Be³⁺, 9 bohr off the centre of a cavity of radius 10, m = 2: a lower bound from the local energy, built term by term

An electron moves at distance a from a nucleus A of charge 4, fixed on the z axis at z = −4.5. Its distance from the point B on that axis at z = 4.5 is b, and a hard wall confines it to b ≤ 10. E is the lowest level with angular momentum 2 about the z axis. In atomic units
  H = −∇²/2 + V, with V = −4/a.
A large variational calculation gives E ≈ −0.619211 (computed). The task is to prove a lower bound without a basis set.

The configurations are |a − b| ≤ 9 ≤ a + b with b ≤ 10. Let c = (a² + b² − 81)/(2ab), the cosine of the angle between the directions to A and B. The lowest state is unique and has no nodes beyond those that its symmetry forces, so it is χ times a function of a and b, where χ = (x + iy)². As ∇²χ = 0, ∇²(χf) = χΔf, where Δf = ∇²f + 2∇χ·∇f/χ. Then
  |∇a|² = 1, |∇b|² = 1, ∇a·∇b = c, Δa = 6/a, Δb = 6/b.

The local energy of φ = χ exp(−S) is
  W = Hφ/φ = V + ΔS/2 − |∇S|²/2.
For any state ψ of this form, integration by parts gives ⟨ψ|H − W|ψ⟩ = ∫|∇ψ − ψ∇φ/φ|²/2 ≥ 0, so E ≥ inf W (Barta's inequality). Here S must be finite inside the region. It may have cusps, but no kink across a surface, which would add a delta function to W. W is concave in the coefficients of S, so optimizing them is a convex problem with one constraint for each configuration, and only a few constraints are active. Adding a multiple of f to S changes W at the rate Δf/2 − ∇S·∇f. It can raise the best bound by at most its coefficient times the sum of these rates, weighted by the active constraints' Lagrange multipliers. Limits are for ε → 0⁺. Where W diverges, the constraint is that its leading coefficient is not negative, and the rates are those of that coefficient. The rates use the printed coefficients. Multipliers and optimized values are only computed. The multipliers add up to 1, apart from those where W diverges, and negligible ones are left out. “Proved” means that W ≥ the bound, with its denominators cleared, was verified rigorously for all configurations by Bernstein subdivision. Proved bounds are rounded down, and the gaps and their percentages come from the bounds and E as printed.

Start with S = αa + β ln(100 − b²), for which
  W = (3α − 4)/a − α²/2 − 7β/(100 − b²) + 2αβbc/(100 − b²) − 2(β² + β)b²/(100 − b²)².
With β = 0 and α = 1.34, E ≥ −0.9 is proved, which leaves a gap of 0.28 to the computed E.
At the optimum, the active constraints are:
  (1) a = 9, b = 5 (on the side of B): W = −α²/2 + αβ/27 − 2β²/225 + α/3 − 23β/225 − 4/9, multiplier 0.59
  (2) a = 14, b = 5 (on the axis, on the side of B): W = −α²/2 + 2αβ/15 − 2β²/225 + 3α/14 − 23β/225 − 2/7, multiplier 0.41
  (3) a = ε, b = 9 + ε (at A): εW → 3α − 4, multiplier 0.35
Constraint (2) lies on a = 9 + b, where
  W = −7β/(100 − b²) − 2βb²/(100 − b²)² + (3α − 4)/(9 + b) − (α − 2βb/(100 − b²))²/2.

Each new term comes from a scan of simple ones, with constants sized from the variational wave function. Every candidate in turn is added, with all the coefficients roughly optimized, and one is picked by how much of the gap it closes, with a penalty for a long Δf. The other candidates shown are sampled afterwards, favouring those that gain, but leaving out any that beat it or nearly tie. Pairs of the candidates shown are tried too, though some may be skipped. A pair is kept only if it looks clearly better than those tried that include the term picked and have no tiny coefficient. The search also tries dropping a term that it added earlier, or changing any constant in it. These tries are reported only when they are adopted.

Round 1. About 35 candidates are tried for a term γf, including these:
  f = b²/(1 + a), Δf = 14/(1 + a) − 6b²/(a(1 + a)²) − 4bc/(1 + a)² + 2b²/(1 + a)³.
  f = ab², Δf = 14a + 6b²/a + 4bc.
  f = ln(1 + a), Δf = 6/(a(1 + a)) − 1/(1 + a)².
  f = ln(100 + a² − b²), Δf = −324/(100 + a² − b²)².
With all the coefficients optimized again:
  f | rates at (1), (2), (3) | weighted sum | best γ | bound
  b²/(1 + a) | 0.58, −0.34, −240 | −84 | −0.0061 | −0.869
  ab² | 7.1, −110, 240 | 43 | no gain (meaning under about 1% of what is left to gain)
  ln(1 + a) | −0.11, −0.077, 3 | 0.95 | 1.1 | −0.753
  ln(100 + a² − b²) | −0.14, −0.091, 0 | −0.12 | no gain
Keep ln(1 + a), so that S = αa + β ln(100 − b²) + γ ln(1 + a).
With γ = 1, β = −0.42 and α = 0.99, E ≥ −0.755 is proved, which leaves a gap of 0.14.
At the optimum, the active constraints are:
  (1) a = 2.55, b = 8.22 (on the side of A): multiplier 0.88
  (2) a = 0.68, b = 9.68 (on the axis, on the side of A): multiplier 0.08
  (3) a = 18.2, b = 9.2 (on the axis, on the side of B): multiplier 0.04
Constraint (2) lies on a = b − 9, where
  W = −7β/(100 − b²) − 2βb²/(100 − b²)² + 3γ/((b − 8)(b − 9)) − γ/(2(b − 8)²) + (3α − 4)/(b − 9) − (α − 2βb/(100 − b²) + γ/(b − 8))²/2.

Round 2. About 30 candidates are tried for a term δf, including these:
  f = ln(100 + a² − b²).
  f = b³, Δf = 24b.
  f = ln(200 + b²), Δf = 14/(200 + b²) − 4b²/(200 + b²)².
  f = b²/(1 + a).
  f = a²/(10 + a), Δf = 14/(10 + a) − 10a/(10 + a)² + 2a²/(10 + a)³.
  f = b²/(1 + a)², Δf = 14/(1 + a)² − 12b²/(a(1 + a)³) − 8bc/(1 + a)³ + 6b²/(1 + a)⁴.
  f = a(a² − b²), Δf = 10a − 6b²/a − 4bc.
With all the coefficients optimized again:
  f | rates at (1), (2), (3) | weighted sum | best δ | bound
  ln(100 + a² − b²) | −0.27, 4.1, −0.082 | 0.087 | 0.22 | −0.740
  b³ | 98, −690, −280 | 20 | no gain
  ln(200 + b²) | 0.024, −0.17, −0.077 | 0.0044 | no gain
  b²/(1 + a) | 4.0, −67, −0.84 | −1.9 | −0.0023 | −0.751
  a²/(10 + a) | 0.0287, 0.271, −1.20 | −0.0011 | no gain
  b²/(1 + a)² | 2.1, −51, −0.028 | −2.2 | −0.0047 | −0.749
  a(a² − b²) | −4.5, −130, −830 | −48 | −0.00093 | −0.746
Keep ln(100 + a² − b²), so that S = αa + β ln(100 − b²) + γ ln(1 + a) + δ ln(100 + a² − b²).
With δ = 0.2, γ = 1.5, β = −0.68 and α = 0.79, E ≥ −0.742 is proved, which leaves a gap of 0.12.
At the optimum, the active constraints are:
  (1) a = 2.3, b = 8.1 (on the side of A): multiplier 0.88
  (2) a = 18.44, b = 9.44 (on the axis, on the side of B): multiplier 0.07
  (3) a = 0.69, b = 9.69 (on the axis, on the side of A): multiplier 0.05

Round 3. Try other constants in the term ln(1 + a), written as ln(k + a):
  k = 0.2: −0.759
  k = 0.5: −0.750
  k = 3: −0.723
  k = 5: −0.717
Keep k = 5, so that S = αa + β ln(100 − b²) + γ ln(5 + a) + δ ln(100 + a² − b²).
With δ = 0.4, γ = 7, β = −0.92 and α = 0.308, E ≥ −0.719 is proved, which leaves a gap of 0.10.
At the optimum, the active constraints are:
  (1) a = 2.75, b = 7.07 (on the side of A): multiplier 0.93
  (2) a = 0.65, b = 9.65 (on the axis, on the side of A): multiplier 0.06
  (3) a = 18.74, b = 9.74 (on the axis, on the side of B): multiplier 0.01

Round 4. About 25 candidates are tried for a term ηf, including these:
  f = b², Δf = 14.
  f = b, Δf = 6/b. It makes εW → 3η at a = 9 + ε, b = ε, so η ≥ 0.
  f = b⁶, Δf = 66b⁴.
  f = a⁴, Δf = 36a².
  f = a(a² − b²).
With all the coefficients optimized again:
  f | rates at (1), (2), (3) | weighted sum | best η | bound
  b² | 15, −54, −73 | 10 | 0.0022 | −0.709
  b | 1.0, −2.8, −3.8 | 0.72 | 0.032 | −0.710
  b⁶ | 150000, −1300000, −1900000 | 43000 | no gain
  a⁴ | 40, 4.2, −100000 | −960 | −0.000046 | −0.707
  a(a² − b²) | −24, −120, −2400 | −54 | −0.0012 | −0.695
Keep a(a² − b²), so that S = αa + β ln(100 − b²) + γ ln(5 + a) + δ ln(100 + a² − b²) + ηa(a² − b²).
With η = −0.001, δ = 0.46, γ = 5, β = −0.94 and α = 0.5, E ≥ −0.699 is proved, which leaves a gap of 0.080.
At the optimum, the active constraints are:
  (1) a = 2.59, b = 8.37 (on the side of A): multiplier 0.92
  (2) a = 0.59, b = 9.59 (on the axis, on the side of A): multiplier 0.05
  (3) a = 9.32, b = 9.65 (on the side of A): multiplier 0.03

Round 5. About 25 candidates are tried for a term ζf, including these:
  f = a², Δf = 14.
  f = a/(110 − b²), Δf = 6/(a(110 − b²)) + 14a/(110 − b²)² + 4bc/(110 − b²)² + 8ab²/(110 − b²)³.
  f = b⁴/(1 + a), Δf = 36b²/(1 + a) − 6b⁴/(a(1 + a)²) − 8b³c/(1 + a)² + 2b⁴/(1 + a)³.
  f = a³, Δf = 24a.
With all the coefficients optimized again:
  f | rates at (1), (2), (3) | weighted sum | best ζ | bound
  a² | 0.58, 3.8, −35 | −0.33 | −0.016 | −0.694
  a/(110 − b²) | 0.013, 0.14, −1.1 | −0.014 | −0.28 | −0.693
  b⁴/(1 + a) | 350, −12000, −790 | −300 | −0.000070 | −0.685
  a³ | 6.2, 4.2, −480 | −8.5 | −0.00097 | −0.692
Keep b⁴/(1 + a), so that S = αa + β ln(100 − b²) + γ ln(5 + a) + δ ln(100 + a² − b²) + ηa(a² − b²) + ζb⁴/(1 + a).
With ζ = −0.00007, η = −0.0013, δ = 0.2, γ = 1.4, β = −0.77 and α = 0.94, E ≥ −0.688 is proved, which leaves a gap of 0.069.
At the optimum, the active constraints are:
  (1) a = 2.37, b = 8.21 (on the side of A): multiplier 0.87
  (2) a = 8.3, b = 9.4 (on the side of A): multiplier 0.09
  (3) a = 0.67, b = 9.67 (on the axis, on the side of A): multiplier 0.04

Round 6. About 25 candidates are tried for a term κf, including these:
  f = a⁴.
  f = a²b², Δf = 14a² + 14b² + 8abc.
  f = b⁴/(3 + a), Δf = 36b²/(3 + a) − 6b⁴/(a(3 + a)²) − 8b³c/(3 + a)² + 2b⁴/(3 + a)³.
One more from the sample is left out, because its weighted sum of rates is unreliable.
With all the coefficients optimized again:
  f | rates at (1), (2), (3) | weighted sum | best κ | bound
  a⁴ | 38, −2400, 4.3 | −180 | −0.000096 | −0.674
  a²b² | 110, −3500, 260 | −210 | −0.00015 | −0.665
  b⁴/(3 + a) | 240, −330, −3600 | 35 | 0.00018 | −0.682
Keep a²b², so that S = αa + β ln(100 − b²) + γ ln(5 + a) + δ ln(100 + a² − b²) + ηa(a² − b²) + ζb⁴/(1 + a) + κa²b².
With κ = −0.0002, ζ = −0.00008, η = −0.0017, δ = 0.38, γ = −0.6, β = −0.994 and α = 1.231, E ≥ −0.667 is proved, which leaves a gap of 0.048.
At the optimum, the active constraints are:
  (1) a = 3.27, b = 8.38 (on the side of A): multiplier 0.75998
  (2) a = 1.55, b = 7.45 (between A and B): multiplier 0.2
  (3) a = 0.65, b = 9.65 (on the axis, on the side of A): multiplier 0.04
  (4) a = 7.99, b = 9.99 (on the side of A): multiplier 0.00002

Round 7. The term ln(5 + a) now adds little, as the others alone can reach −0.665.
Drop it, so that S = αa + β ln(100 − b²) + δ ln(100 + a² − b²) + ηa(a² − b²) + ζb⁴/(1 + a) + κa²b².
With κ = −0.00015, ζ = −0.00007, η = −0.0016, δ = 0.4, β = −0.996 and α = 1.14, E ≥ −0.667 is proved, which leaves a gap of 0.048.
At the optimum, the active constraints are:
  (1) a = 3.21, b = 8.36 (on the side of A): multiplier 0.7597
  (2) a = 1.6, b = 7.4 (between A and B): multiplier 0.2
  (3) a = 0.65, b = 9.65 (on the axis, on the side of A): multiplier 0.04
  (4) a = 7.45, b = 9.96 (on the side of A): multiplier 0.0003

Round 8. About 25 candidates are tried for a term γf, including these:
  f = b².
  f = a/(200 − b²), Δf = 6/(a(200 − b²)) + 14a/(200 − b²)² + 4bc/(200 − b²)² + 8ab²/(200 − b²)³.
  f = ln(200 + b²).
  f = b⁶.
With all the coefficients optimized again:
  f | rates at (1), (2), (3), (4) | weighted sum | best γ | bound
  b² | 0.47, 23, −54, −500 | 2.6 | 0.0042 | −0.659
  a/(200 − b²) | −0.0016, 0.0068, 0.012, −0.49 | 0.00048 | 24 | −0.659
  ln(200 + b²) | −0.00017, 0.087, −0.19, −1.7 | 0.0092 | 0.92 | −0.660
  b⁶ | 66000, 240000, −1300000, −14000000 | 42000 | 0.00000038 | −0.653
Keep b⁶, so that S = αa + β ln(100 − b²) + δ ln(100 + a² − b²) + ηa(a² − b²) + ζb⁴/(1 + a) + κa²b² + γb⁶.
With γ = 0.0000004, κ = −0.00024, ζ = −0.00008, η = −0.0012, δ = 0.5, β = −0.995 and α = 1.16, E ≥ −0.655 is proved, which leaves a gap of 0.036.

In all, S = 1.16a − 0.995 ln(100 − b²) + 0.5 ln(100 + a² − b²) − 0.0012a(a² − b²) − 0.00008b⁴/(1 + a) − 0.00024a²b² + 0.0000004b⁶
gives E ≥ −0.655. The gap is 13% of the first one. Optimized, all the terms give −0.653, and leaving out one that was added earlier would give:
  without ln(100 + a² − b²): −0.696
  without a(a² − b²): −0.733
  without b⁴/(1 + a): −0.703
  without a²b²: −0.702